Cutting a C₁₄H₁₄ hydrocarbon with one hexagon into fragments: lower bounds in the Hubbard model

The molecule is C₁₄H₁₄, with the SMILES C=CC(=C)C(=C)c1ccc(C=C)cc1. Its 14 carbons, numbered in that order, have one π orbital each, and the 14 bonds are 1–2–3–4, 5–6, 7–8–9–10–11–12, 13–14, 3–5, 5–7, 7–14 and 10–13. The Hamiltonian is H = −t Σ hᵢⱼ + U Σ nᵢ↑nᵢ↓, where hᵢⱼ = Σσ (c†ᵢσ cⱼσ + h.c.) hops along a bond. Here t = 1 and U = 4, so energies are in units of t.

We bound E₀, the lowest energy of this finite lattice model with 14 π electrons, using interacting pieces of at most six atoms.

Bounds are rounded outwards (lower ones down, upper ones up). Gaps and percentages come from the printed numbers.

From above, the best determinant found, which breaks spin symmetry with |n↑ − n↓| up to 0.88, gives −6.479 and a matrix-product state of bond dimension 200 gives E₀ ≤ −8.136, with a hopping energy of −13.8. For a lower bound, put xᵢ = nᵢ − 1 and qᵢ = xᵢ²/2. Since Σxᵢ = 0, the on-site terms equal 4Σqᵢ. If H is cut into pieces, E₀ is at least the sum of their lowest eigenvalues, each taken over all electron numbers N and spins S (Anderson's bound).

Start with the stars (an atom and its neighbours). A piece that lies inside a larger one is dropped. Each term is shared equally among those of the 10 pieces that contain it. Like pieces share a row.

piece | how many | N, S | energy ≥
−h₁₂ − (1/2)h₂₃ + 4q₁ + 2q₂ + (4/3)q₃ | 1 | 3, 1/2 | −1.14785
−(1/2)(h₂₃ + h₃₅) − h₃₄ + 2q₂ + (4/3)(q₃ + q₅) + 4q₄ | 1 | 4, 1 | −1.38078
−(1/2)(h₃₅ + h₅₇) − h₅₆ + (4/3)(q₃ + q₅) + 4q₆ + q₇ | 1 | 4, 1 | −1.42536
−(1/2)(h₅₇ + h₇₈ + h₇,₁₄) + (4/3)(q₅ + q₈ + q₁₄) + q₇ | 1 | 4, 1 | −1.08680
−(1/2)(h₇₈ + h₈₉) + q₇ + (4/3)(q₈ + q₉) | 4 | 3, 1/2 | −0.82469
−(1/2)(h₉,₁₀ + h₁₀,₁₁ + h₁₀,₁₃) + (4/3)(q₉ + q₁₃) + q₁₀ + 2q₁₁ | 1 | 4, 1 | −1.04253
−(1/2)h₁₀,₁₁ − h₁₁,₁₂ + q₁₀ + 2q₁₁ + 4q₁₂ | 1 | 3, 1/2 | −1.16186

So E₀ ≥ −1.14785 − 1.38078 − 1.42536 − 1.08680 − 4×0.82469 − 1.04253 − 1.16186 = −10.54394. The pieces' ground states disagree: ⟨h₇₈⟩ is 1.05 in {5, 7, 8, 14} but 1.32 in {7, 8, 9} (the symmetry-averaged trial state has 1.00), and ⟨q₁₀⟩ is 0.045 in {10, 11, 12} but 0.168 in {9, 10, 11, 13} (the trial state has 0.128). Moving a little of a term to the piece where it contributes the higher energy raises the sum.

The next table tunes the shares, then adds a free-electron piece that spans the whole graph (its minimum is −Σ|one-electron levels|), and then lets overlapping pieces trade terms Sᵢ·Sⱼ, xᵢxⱼ and longer hops that cancel in the sum. A linking piece is a bond that those rings miss, with its neighbours if that makes at most six.

pieces | how many | atoms in each | equal | tuned | free piece | trades | gap/hopping energy | seconds
bonds | 14 | 2 | −17.496 | −17.306 | −13.572 | −13.572 | 39% | 1.7
stars | 10 | 3–4 | −10.544 | −9.144 | −9.144 | −9.112 | 7.1% | 3.4
connected triples | 18 | 3 | −11.855 | −10.457 | −10.382 | −10.337 | 16% | 3.2
hexagons with linking pieces | 5 | 5–6 | −9.739 | −8.656 | −8.656 | −8.570 | 3.1% | 24
connected sets of four | 26 | 4 | −11.622 | −9.036 | −9.036 | −8.842 | 5.1% | 15
bonds with all their neighbours | 10 | 4–6 | −10.345 | −8.808 | −8.808 | −8.619 | 3.5% | 18

For the hexagons with linking pieces, the three steps remove 68%, 0% and 5% of the equal shares' gap.

Here is a whole certificate on the hexagons with linking pieces, with the shares from the column “tuned” rounded. One piece is left with no terms. A piece's slack is its mean in the trial state less its bound.

piece | copies | N, S | energy ≥ | slack
−(h₁₂ + h₂₃ + h₃₄) − 0.5h₃₅ + 4(q₁ + q₂ + q₄) + 4.1q₃ − 0.1q₅ | 1 | 4, 0 or 6, 0 | −2.114 | 0.021
−0.5h₃₅ − (h₅₆ + h₅₇) − 0.4(h₇₈ + h₇,₁₄) − 0.1q₃ + 4.1q₅ + 4q₆ + 3.1q₇ + 0.1(q₈ + q₁₄) | 1 | 6, 0 | −1.979 | 0.175
−0.6(h₇₈ + h₇,₁₄ + h₉,₁₀ + h₁₀,₁₃) − (h₈₉ + h₁₃,₁₄) + 0.9q₇ + 3.9(q₈ + q₉ + q₁₃ + q₁₄) + 1.2q₁₀ | 1 | 6, 0 | −2.756 | 0.216
−0.4(h₉,₁₀ + h₁₀,₁₃) − (h₁₀,₁₁ + h₁₁,₁₂) + 0.1(q₉ + q₁₃) + 2.8q₁₀ + 4(q₁₁ + q₁₂) | 1 | 5, 1/2 | −1.822 | 0.122

So E₀ ≥ −2.114 − 1.979 − 2.756 − 1.822 = −8.671. The slacks add up to 0.534, which is this certificate's gap up to rounding, and 40% of that lies in the piece on {7, 8, 9, 10, 13, 14}. The best entry in the table of all the cuts gives −8.570 ≤ E₀ ≤ −8.136.